Ising model on the hcp lattice, with J₁, J₁′, J₃, J₄, J₄′ and h

The infinite hcp lattice consists of the integer points (x, y, z) with x − y ≡ 0 mod 3 for even z and x − y ≡ 1 mod 3 for odd z, with metric R² = x² + xy + y² + 2z². Each site has a spin σ = ±1, and H = Σ J σᵢσⱼ − Σ h σᵢ, counting each pair once, with couplings labelled by symmetry class.

class | R² | example | pairs per site
1 | 3 | (0,0,0) to (1,1,0), Δz = 0 | 3
1′ | 3 | (0,0,0) to (1,0,1), Δz = ±1 | 3
3 | 8 | (0,0,0) to (0,0,2) | 1
4 | 9 | (0,0,0) to (2,1,1), Δz = ±1 | 6
4′ | 9 | (0,0,0) to (3,0,0), Δz = 0 | 3

Bound the ground-state energy per site, E₀, for (J₁, J₁′, J₃, J₄, J₄′, h) = (−6, 6, 1, −2, 3, 2), (8, 1, 2, 1, −2, 2) and (12, 8, 3, 2, 2, 57).

With spatial averages M = ⟨σ⟩ and C = ⟨σᵢσⱼ⟩, the energy per site is E = 3J₁C₁ + 3J₁′C₁′ + J₃C₃ + 6J₄C₄ + 3J₄′C₄′ − hM. An inequality that holds in every state of a small cluster can be averaged over all the cluster's symmetry images. That makes it a linear constraint on these moments in any configuration, periodic or not. Below, a, b, c, … are the values on a cluster's sites, in order, and brackets give the classes of their pairs. Each step adds a constraint that the last optimum violates, and minimizes E again. The steps were picked from a wider search, with the final certificate known.

For (−6, 6, 1, −2, 3, 2), E = −2M − 18C₁ + 18C₁′ + C₃ − 12C₄ + 9C₄′. Term by term, E ≥ −60 at the moments (M, C₁, C₁′, C₃, C₄, C₄′) = (1, 1, −1, −1, 1, −1).
On the pair a (0,0,0), b (3,0,0) [in class 4′], L₁ = ⟨(1−a)(1−b)⟩ = 1 − 2M + C₄′ ≥ 0. It was −2 at the last optimum; now linear programming gives E ≥ −58 at (0, 1, −1, −1, 1, −1).
On the triangle a (0,0,0), b (1,1,0), c (0,−1,1) [ab in class 1; ac in 1′; bc in 4], ⟨(a−b+c)²⟩ = 3 − 2C₁ + 2C₁′ − 2C₄ ≥ 1, as the sum is odd, so L₂ = 1 − C₁ + C₁′ − C₄ ≥ 0. It was −2; now E ≥ −34 at (0, 1, −1, −1, −1, −1).
On (0,0,0), (3,0,0), (1,1,0) [ac, bc in 1; ab in 4′], (a+b−c)² ≥ 1 gives L₃ = 1 − 2C₁ + C₄′ ≥ 0. It was −2; now E ≥ −28 at (0, 0, −1, −1, 0, −1).
On (0,0,0), (3,0,0), (0,3,0) [all pairs in class 4′], (a+b+c)² ≥ 1 gives L₄ = 1 + 3C₄′ ≥ 0. It was −2; now E ≥ −74/3 at (1/3, 1/3, −1, −1, −1/3, −1/3).
On (0,0,0), (1,0,1) [in class 1′], L₅ = ⟨(1−a)(1−b)⟩ = 1 − 2M + C₁′ ≥ 0. It was −2/3; now E ≥ −24 at (0, 1/3, −1, −1, −1/3, −1/3).
On (0,0,0), (1,0,1), (0,0,2) [ab, bc in 1′; ac in 3], (a+b+c)² ≥ 1 gives L₆ = 1 + 2C₁′ + C₃ ≥ 0. It was −2; now E ≥ −22 at (0, 1/3, −1, 1, −1/3, −1/3).
On (0,0,0), (1,1,0), (1,0,1) [ab in 1; ac, bc in 1′], (a+b+c)² ≥ 1 gives L₇ = 1 + C₁ + 2C₁′ ≥ 0. It was −2/3; now E ≥ −21 at (1/6, 1/3, −2/3, 1/3, 0, −1/3).
On the centred triangle a (0,0,0), b (3,0,0), c (1,1,0), d (0,3,0) [ac, bc, cd in 1; ab, ad, bd in 4′], ⟨(a+b−c+d−1)²⟩ = 5 − 4M − 6C₁ + 6C₄′ ≥ 1, so L₈ = 2 − 2M − 3C₁ + 3C₄′ ≥ 0. It was −1/3; now E ≥ −62/3 at (0, 1/3, −2/3, 1/3, 0, −1/3).
On the triangular bipyramid a (1,0,−1), b (2,−1,0), c (0,0,0), d (1,1,0), e (1,0,1) [bc, bd, cd in 1; ab, ac, ad, be, ce, de in 1′; ae in 3], ⟨(a+b+c+d+e)²⟩ = 5 + 6C₁ + 12C₁′ + 2C₃ ≥ 1, so L₉ = 2 + 3C₁ + 6C₁′ + C₃ ≥ 0. It was −2/3; now E ≥ −20 at (0, 1/3, −2/3, 1, 0, −1/3).
The certificate is E + 20 = 12L₂ + 3L₃ + L₄ + L₈ + L₉, in which no term is negative. From above, a search of periodic cells suggests σ = −1 only where x − y ≡ 0, 3, 7, 10 mod 12 (8-site cell). Per cell 8 of 24, 20 of 24, 0 of 8, 24 of 48 and 16 of 24 pairs are antiparallel, which matches the optimum, so E₀ = −20.
Relative to the ordering energy (a uniformly random configuration’s energy minus this one’s), 20, the gap went 200%, 190%, 70%, 40%, 23%, 20%, 10%, 5.0%, 3.3%, 0, and dropping one constraint reopens it to 90% (L₂), 20% (L₃), 10% (L₄), 2.5% (L₈) or 3.3% (L₉). For general couplings the multipliers are −6J₄ on L₂, (3J₁′ + 18J₄ − 6J₁ − 3h)/4 on L₃, (2J₁ − J₁′ − 6J₄ + 4J₄′ − h)/4 on L₄, (3J₁′ − 6J₃ + 6J₄)/2 on L₇, h/2 on L₈ and J₃ on L₉. Varying h alone, the proof holds for 0 ≤ h ≤ 6.

For (8, 1, 2, 1, −2, 2), E = −2M + 24C₁ + 3C₁′ + 2C₃ + 6C₄ − 6C₄′. With L₁ to L₉, E ≥ −115/3 at (2/3, −1, 1/3, −1, −1, 1).
On (0,0,0), (0,0,2) [in class 3], L₁₀ = ⟨(1−a)(1−b)⟩ = 1 − 2M + C₃ ≥ 0. It was −4/3; now E ≥ −37 at (0, −1, 1/3, −1, −1, 1).
On (0,0,0), (1,1,0), (−1,2,0) [all pairs in class 1], (a+b+c)² ≥ 1 gives L₁₁ = 1 + 3C₁ ≥ 0. It was −2; now E ≥ −22 at (0, −1/3, 0, −1, −1, 1).
On (0,0,0), (−1,2,0), (2,1,1) [ab in 1; ac, bc in 4], (a+b+c)² ≥ 1 gives L₁₂ = 1 + C₁ + 2C₄ ≥ 0. It was −4/3; now E ≥ −18 at (0, −1/3, 0, −1, −1/3, 1).
On (0,0,0), (2,1,1), (0,0,2) [ac in 3; ab, bc in 4], (a+b+c)² ≥ 1 gives L₁₃ = 1 + C₃ + 2C₄ ≥ 0. It was −2/3; now E ≥ −53/3 at (1/3, −1/3, −1/9, −1/3, −1/3, 1).
On the regular tetrahedron a (2,−1,0), b (0,0,0), c (1,1,0), d (1,0,1) [ab, ac, bc in 1; ad, bd, cd in 1′], ⟨(a+b+c+d−1)²⟩ = 5 − 8M + 6C₁ + 6C₁′ ≥ 1, so L₁₄ = 2 − 4M + 3C₁ + 3C₁′ ≥ 0. It was −2/3; now E ≥ −52/3 at (1/6, −1/3, −1/9, −1/3, −1/3, 1).
On a (1,0,−1), b (1,1,0), c (2,2,0), d (0,3,0), e (1,0,1) [bc, bd, cd in 1; ab, be in 1′; ae in 3; ac, ad, ce, de in 4], ⟨(a+b+c+d+e)²⟩ = 5 + 6C₁ + 4C₁′ + 2C₃ + 8C₄ ≥ 1, so L₁₅ = 2 + 3C₁ + 2C₁′ + C₃ + 4C₄ ≥ 0. It was −8/9; now E ≥ −115/7 at (3/7, −1/3, 5/21, −1/7, −1/3, 1).
On (0,0,0), (0,3,0), (1,0,1) [ac in 1′; bc in 4; ab in 4′], (b+c−a)² ≥ 1 gives L₁₆ = 1 − C₁′ + C₄ − C₄′ ≥ 0. It was −4/7; now E ≥ −81/5 at (1/5, −1/3, −1/15, −3/5, −1/15, 1).
On a (2,−1,0), b (0,0,0), c (1,1,0), d (0,3,0), e (1,0,1), f (−1,1,1), g (0,2,1), add these lines, whose means follow the arrows:
  −(a + c + d + e + f + g) → −6M
  ab + ac + cd + ef + eg + fg → 6C₁
  2dg + ae + ce + cg → 5C₁′
  af + ag + de + df → 4C₄
  −2bd → −2C₄′
  cf − bg → 0, in a further class 2, with R² = 6
Over 2⁷ states the least sum is −5, so L₁₇ = 5 − 6M + 6C₁ + 5C₁′ + 4C₄ − 2C₄′ ≥ 0. It was −4/5; now E ≥ −145/9 at (1/9, −1/3, −1/27, −7/9, −1/27, 1).
The certificate is E + 145/9 = (2/3)L₁₀ + (58/9)L₁₁ + (4/3)L₁₅ + (2/9)L₁₆ + (1/9)L₁₇ + (50/9)(1 − C₄′). Take σ = −1 only where 3x + 3y − z ≡ 0, 1, 4, 5 mod 9 (18-site cell). Per cell 36 of 54, 28 of 54, 16 of 18, 56 of 108 and 0 of 54 pairs are antiparallel, which matches the optimum, so E₀ = −145/9.
Relative to the ordering energy, 145/9, the gap went 138%, 130%, 37%, 12%, 9.7%, 7.6%, 2.0%, 0.55%, 0, and dropping one constraint reopens it to 1.4% (L₁₀), 80% (L₁₁), 0.55% (L₁₆) or 0.55% (L₁₇). Dropping just L₁₅ costs nothing. For general couplings the multipliers are (4J₃ + h − 2J₁′ − 4J₄)/6 on L₁₀, (18J₁ − 10J₁′ + 2J₃ − 20J₄ − h)/18 on L₁₁, (2J₁′ + 2J₃ + 4J₄ − h)/6 on L₁₅, (22J₄ + 2h − 16J₁′ − 4J₃)/9 on L₁₆, (J₁′ − 2J₃ + 2J₄ + h)/9 on L₁₇ and (14J₁′ + 8J₃ − 26J₄ − 27J₄′ − 4h)/9 on (1 − C₄′). Varying h alone, the proof holds for 1 ≤ h ≤ 10. Above 10 the structure is beaten by σ = −1 only where x + z ≡ 0 mod 3 (6-site cell), with moments (1/3, −1/3, 1/9, −1/3, 1/9, 1).

For (12, 8, 3, 2, 2, 57), E = −57M + 36C₁ + 24C₁′ + 3C₃ + 12C₄ + 6C₄′. With L₁ to L₁₇, E ≥ −186/5 at (3/5, −1/3, 7/15, 1/5, −1/3, 1/5).
On the tetrahedron a (0,0,0), b (1,1,0), c (−1,2,0), d (0,−1,1) [ab, ac, bc in 1; ad in 1′; bd, cd in 4], ⟨(a+b+c+d−1)²⟩ = 5 − 8M + 6C₁ + 2C₁′ + 4C₄ ≥ 1, so L₁₈ = 2 − 4M + 3C₁ + C₁′ + 2C₄ ≥ 0. It was −8/5; now E ≥ −30 at (1/3, −1/3, 1/9, −1/3, 1/9, −1/3).
On the sites of L₈, ⟨(a+b+c+d−1)²⟩ = 5 − 8M + 6C₁ + 6C₄′ ≥ 1, so L₁₉ = 2 − 4M + 3C₁ + 3C₄′ ≥ 0. It was −4/3, but (1/3, 1/9, −1/3, −1/3, −1/3, −1/3) still reaches −30.
On the rhombus a (0,0,0), b (1,1,0), c (0,−1,1), d (1,0,1) [ab, cd in 1; ac, ad, bd in 1′; bc in 4], ⟨(a+b+c+d−1)²⟩ = 5 − 8M + 4C₁ + 6C₁′ + 2C₄ ≥ 1, so L₂₀ = 2 − 4M + 2C₁ + 3C₁′ + C₄ ≥ 0. It was −4/9; now E ≥ −115/4 at (1/4, −1/6, −1/6, −1/2, −1/6, −1/6).
On the sites of L₁₅, ⟨(a+b+c+d+e−2)²⟩ = 9 − 20M + 6C₁ + 4C₁′ + 2C₃ + 8C₄ ≥ 1, so L₂₁ = 4 − 10M + 3C₁ + 2C₁′ + C₃ + 4C₄ ≥ 0. It was −1/2; now E ≥ −28 at (1/5, −1/3, −1/15, −3/5, −1/15, −1/15).
On a (0,0,0), b (1,1,0), c (−1,2,0), d (0,−1,1), e (1,0,1), f (−1,1,1), g (2,1,1), k (0,2,1), l (0,0,2), m (1,1,2), add:
  −4(d + g) − 8(a + b + c + e + f + k) → −56M
  4(ab + ac + bc + ef + ek + fk) + 2(de + df + eg + gk) → 32C₁
  4(ae + af + be + bk + cf + ck) + 2(ad + bg) → 28C₁′
  3(al + bm) → 6C₃
  2(ag + bd + cd + cg) → 8C₄
  2(dk + fg) → 4C₄′
  4ce + ak + bf − 3(fm + kl) → 0, in class 2
Over 2¹⁰ states the least sum is −26, so L₂₂ = 13 − 28M + 16C₁ + 14C₁′ + 3C₃ + 4C₄ + 2C₄′ ≥ 0. It was −16/15; now E ≥ −109/4 at (1/4, −1/6, −1/6, 0, −1/6, −1/6).
The certificate is E + 109/4 = (185/96)L₁₄ + (101/32)L₁₈ + (17/12)L₁₉ + (11/16)L₂₀ + (3/8)L₂₁ + (7/8)L₂₂. Take σ = −1 only at (0,2,−1), (0,0,0), (1,0,1), (0,2,1), (3,0,2), (1,0,3), with periods (2,2,0), (−2,4,0), (1,1,4) (16-site cell). Per cell 28 of 48, 28 of 48, 8 of 16, 56 of 96 and 28 of 48 pairs are antiparallel, which matches the optimum, so E₀ = −109/4.
Relative to the ordering energy, 109/4, the gap went 37%, 10%, 10%, 5.5%, 2.8%, 0, and dropping one constraint reopens it to 4.5% (L₁₄), 2.8% (L₁₈), 5.2% (L₁₉), 0.40% (L₂₀), 0.92% (L₂₁) or 2.8% (L₂₂). As M = 1/4 − (73/96)L₁₄ + (11/32)L₁₈ − (1/12)L₁₉ + (5/16)L₂₀ − (3/8)L₂₁ + (1/8)L₂₂, any configuration within ε of E₀ has 1/4 − ε ≤ M ≤ 1/4 + (5/11)ε.

The searches whose results were kept took 2 s.